The terms of spin 3/2 of h¹⁷ with Coulomb repulsion on a sphere: a test of Hund's first rule by pair counting

17 electrons occupy the 22 states of one l = 5 shell, without spin–orbit coupling. With n_λ the number of pairs of orbital angular momentum λ,
H = 100 n₀ + 24 n₁ + 26 n₂ + n₃ + 4 n₄ − 11 n₅ − 5 n₆ − 16 n₇ − 5 n₈ − 14 n₉ + 21 n₁₀,
scaled and rounded from Coulomb repulsion on a sphere's surface, less its monopole part. Bound E, the lowest of the 194 terms of spin 3/2, and compare it with the term that Hund's rules pick.

Bounds are rounded outwards (lower ones down, upper ones up), the certificate's collected terms down, and the distance to Hund's term up. Gaps and percentages come from the printed numbers.

Hund's term ⁶U occurs once and contains the determinant with m = 5, …, −5 up and m = 5, 4, 3, 2, 1, 0 down. That has n₀ = 6/11, n₁ = 54/11, n₂ = 30/11, n₃ ≈ 11.86, n₄ = 54/11, n₅ = 58/3, n₆ = 78/11, n₇ ≈ 27.43, n₈ = 102/11, n₉ ≈ 36.46 and n₁₀ = 126/11, so, from the unrounded numbers, E(⁶U) ≈ −728.57. Likewise m = 5, 4, 3, 2, 1, 0, −1, −2, −3, −4 up and m = 5, 4, 3, 2, 1, 0, −1 down is a ⁴Y state with n₀ = 6/11, n₁ = 54/11, n₂ = 30/11, n₃ = 126/11, n₄ = 54/11, n₅ = 241/13, n₆ = 78/11, n₇ ≈ 26.39, n₈ ≈ 9.93, n₉ ≈ 36.21 and n₁₀ ≈ 13.30, so, from the unrounded numbers, E ≤ −664.5.

Minimizing ⟨H⟩ over mean n_λ ≥ 0, under conditions that every state obeys, bounds E from below. Of the 136 pairs, spin 3/2 makes Y = n₁ + n₃ + n₅ + n₇ + n₉ = S(S + 1)/2 + 3·17·15/8 = 195/2 triplets. So E ≥ −1752.5, at n₆ = 77/2 and n₇ = 195/2. The squares of the charge and spin multipoles of rank k ≤ 10 can't be negative: G_k = 17 + 2 Σ R_k n_λ ≥ 0 and G′_k = 51 + 2 (Σ_(λ odd) − 3 Σ_(λ even)) R_k n_λ ≥ 0, with the 6j symbol R_k = 11(−1)^λ{5 5 λ; 5 5 k}. The five holes form pairs too. In a channel of w = 2λ + 1 (singlet) or 3(2λ + 1) (triplet) states, reordering the operators counts h_λ = n_λ + w(1 − 2·17/22) ≥ 0 of them, so n₀ ≥ 6/11, n₁ ≥ 54/11, n₂ ≥ 30/11, n₃ ≥ 126/11, n₄ ≥ 54/11, n₅ ≥ 18, n₆ ≥ 78/11, n₇ ≥ 270/11, n₈ ≥ 102/11, n₉ ≥ 342/11 and n₁₀ ≥ 126/11. With v particles unpaired (the seniority), the quasi-spin Casimir gives n₀ = (17 − v)(7 − v)/44. The levels divide into 13 with v = 3 and 181 with v = 5, so n₀ ≤ 14/11.

Each step imposes the violated condition that raises the bound most. Only the closest runners-up are named, and bounds come from the unrounded minima.
1. G₂ = 17 + (390 n₀ + 351 n₁ + 277 n₂ + 176 n₃ + 60 n₄ − 55 n₅ − 149 n₆ − 198 n₇ − 174 n₈ − 45 n₉ + 225 n₁₀)/195 is −111 there. Imposing G₂ ≥ 0 gives E ≥ −1264.3, at n₄ = 619/19, n₆ = 225/38 and n₉ = 195/2. In its place, n₁₀ ≥ 126/11 would give −1454.7, n₁ ≥ 54/11 would give −1556.2 and n₃ ≥ 126/11 would give −1557.8.
2. G₄ = 17 + (234 n₀ + 156 n₁ + 36 n₂ − 69 n₃ − 107 n₄ − 60 n₅ + 36 n₆ + 96 n₇ + 36 n₈ − 108 n₉ + 36 n₁₀)/117 is −101 there. Imposing G₄ ≥ 0 gives E ≥ −879.3, at n₃ ≈ 48.65, n₆ = 77/2, n₇ ≈ 25.77 and n₉ ≈ 23.08. In its place, n₇ ≥ 270/11 would give −1089.2, G′₃ (which was −110) would give −1130.6 and n₁₀ ≥ 126/11 would give −1151.0.
3. G₆ = 17 + (13260 n₀ + 3978 n₁ − 5066 n₂ − 5032 n₃ + 2040 n₄ + 5015 n₅ − 1271 n₆ − 4878 n₇ + 4614 n₈ − 1665 n₉ + 225 n₁₀)/6630 is −52.1 there. Imposing G₆ ≥ 0 gives E ≥ −795.4, at n₁ ≈ 2.01, n₃ ≈ 39.67, n₅ ≈ 40.44, n₆ = 77/2 and n₇ ≈ 15.37. In its place, n₀ ≥ 6/11 would give −844.0.
4. Imposing n₀ ≥ 6/11 gives E ≥ −763.5, at n₀ = 6/11, n₁ ≈ 1.20, n₃ ≈ 40.10, n₅ ≈ 40.37, n₆ = 835/22 and n₇ ≈ 15.82. In its place, G₁₀ (which was −16) would give −771.5.
5. G₁₀ = 17 + (352716 n₀ − 293930 n₁ + 203490 n₂ − 116280 n₃ + 54264 n₄ − 20349 n₅ + 5985 n₆ − 1330 n₇ + 210 n₈ − 21 n₉ + n₁₀)/176358 is −13.8 there. Imposing G₁₀ ≥ 0 gives E ≥ −742.8, at n₀ = 6/11, n₁ ≈ 2.45, n₃ ≈ 27.90, n₄ ≈ 25.23, n₅ ≈ 30.63, n₆ ≈ 12.72 and n₇ ≈ 36.52. In its place, n₁₀ ≥ 126/11 would give −744.8.
6. Imposing n₂ ≥ 30/11 gives E ≥ −739.6, at n₀ = 6/11, n₁ ≈ 0.811, n₂ = 30/11, n₃ ≈ 31.03, n₄ ≈ 14.07, n₅ ≈ 36.92, n₆ ≈ 21.15 and n₇ ≈ 28.74. In its place, n₈ ≥ 102/11 would give −740.4.
7. Imposing n₁₀ ≥ 126/11 gives E ≥ −732.2, at n₀ = 6/11, n₂ = 30/11, n₃ ≈ 21.83, n₅ ≈ 34.28, n₆ = 523/22, n₇ ≈ 22.30, n₉ ≈ 19.08 and n₁₀ = 126/11. In its place, n₈ ≥ 102/11 would give −737.1.
8. Imposing n₄ ≥ 54/11 gives E ≥ −728.2, at n₀ = 6/11, n₂ = 30/11, n₃ ≈ 19.98, n₄ = 54/11, n₅ ≈ 32.90, n₆ = 415/22, n₇ ≈ 26.42, n₉ ≈ 18.20 and n₁₀ = 126/11. In its place, G′₇ (which was −19) would give −729.0.
9. Imposing n₈ ≥ 102/11 gives E ≥ −726.6, at n₀ = 6/11, n₂ = 30/11, n₃ ≈ 21.60, n₄ = 54/11, n₅ ≈ 26.16, n₆ = 211/22, n₇ ≈ 27.70, n₈ = 102/11, n₉ ≈ 22.03 and n₁₀ = 126/11. In its place, G′₈ (which was −12) would give −727.3.
10. Imposing n₁ ≥ 54/11 gives E ≥ −726.0, at n₀ = 6/11, n₁ = 54/11, n₂ = 30/11, n₃ ≈ 11.03, n₄ = 54/11, n₅ = 142/9, n₆ = 211/22, n₇ ≈ 25.81, n₈ = 102/11, n₉ ≈ 39.97 and n₁₀ = 126/11. In its place, G₉ (which was −14) would give −726.2.
11. Imposing n₅ ≥ 18 gives E ≥ −721.8, at n₀ = 6/11, n₁ = 54/11, n₂ = 30/11, n₃ ≈ 10.80, n₄ = 54/11, n₅ = 18, n₆ = 211/22, n₇ ≈ 25.33, n₈ = 102/11, n₉ ≈ 38.46 and n₁₀ = 126/11. In its place, G₃ (which was −3.2) would give −722.2.
12. Imposing n₃ ≥ 126/11 gives E ≥ −713.9, at n₀ = 6/11, n₁ = 54/11, n₂ = 30/11, n₃ = 126/11, n₄ = 54/11, n₅ = 18, n₆ = 211/22, n₇ ≈ 26.2775, n₈ = 102/11, n₉ ≈ 36.8589 and n₁₀ = 126/11. In its place, G₅ (which was −1.7) would give −720.4.
13. G₅ = 17 − (156 n₀ + 78 n₁ − 22 n₂ − 72 n₃ − 40 n₄ + 33 n₅ + 59 n₆ − 6 n₇ − 66 n₈ + 45 n₉ − 9 n₁₀)/78 is −0.0855 there. Imposing G₅ ≥ 0 gives E ≥ −713.9, at n₀ = 6/11, n₁ = 54/11, n₂ = 30/11, n₃ = 126/11, n₄ = 54/11, n₅ = 18, n₆ ≈ 9.53, n₇ ≈ 26.27, n₈ ≈ 9.33, n₉ ≈ 36.87 and n₁₀ = 126/11.
Now all 32 hold. For a certificate, subtract the conditions with rounded multipliers, collect terms, and give all 136 pairs the lowest coefficient:
H ≥ H − 2.7311 G₂ − 97.723 h₀ − 24.807 h₂ − 20.571 h₁₀ − 5.7955 h₄ − 32.546 h₁ − 3.1064 h₅ − 11.577 h₃ − 0.21849 G₅ + 10.496 (Y − 195/2)
≥ −340.1663 − 2.7483 n₀ − 2.7475 n₁ − 2.7482 n₂ − 2.7477 n₃ − 2.7479 n₄ − 2.7477 n₅ − 2.7479 n₆ − 2.7477 n₇ − 2.7479 n₈ − 2.7477 n₉ − 2.7475 n₁₀
≥ −340.1663 − 136·2.7483 ≥ −714.0. The unrounded certificate, which isn't printed, proves the stronger −713.9.

The best S = 3/2 vector in 226 determinants, with n_λ ≈ 0.55, 4.91, 2.86, 11.71, 5.43, 18.76, 8.00, 26.51, 10.18, 35.61, 11.48, gives E ≤ −698.5. Its excess of 15.5 over −714.0 comes from the certificate's terms (multiplier times value in the unrounded state), led by 24.807·0.134 for h₂ (21%), 5.7955·0.524 for h₄ (20%), 11.577·0.255 for h₃ (19%), 3.1064·0.764 for h₅ (15%) and 2.7311·0.864 for G₂ (15%). The other 10% is rounding and smaller terms. The linear program (10 ms) leaves a gap of 51% of 30.1, that vector's distance to ⁶U. For O cubic in the fermion operators, O†O + OO† ≥ 0 has no three-body part. These T1 and T2 conditions (0.3 s) raise the bound to −707.3 (gap 29%).
So 21.2 ≤ E − E(⁶U) ≤ 30.1, with the lower bound from the run with T1 and T2, whose own certificate isn't printed. The terms of spin 3/2 obey Hund's first rule, as is proved from step 8 on.

Lower and upper bounds on the lowest term of each spin, measured from ⁶U:
S | how many | linear program | + T1, T2 | at most
5/2 | 32 | −10.1 | −4.7 | 0.0
3/2 | 194 | 14.6 | 21.2 | 30.1
1/2 | 313 | 30.3 | 38.5 | 49.6
The ground state has S = 5/2, and a change of spin costs at least 21.2.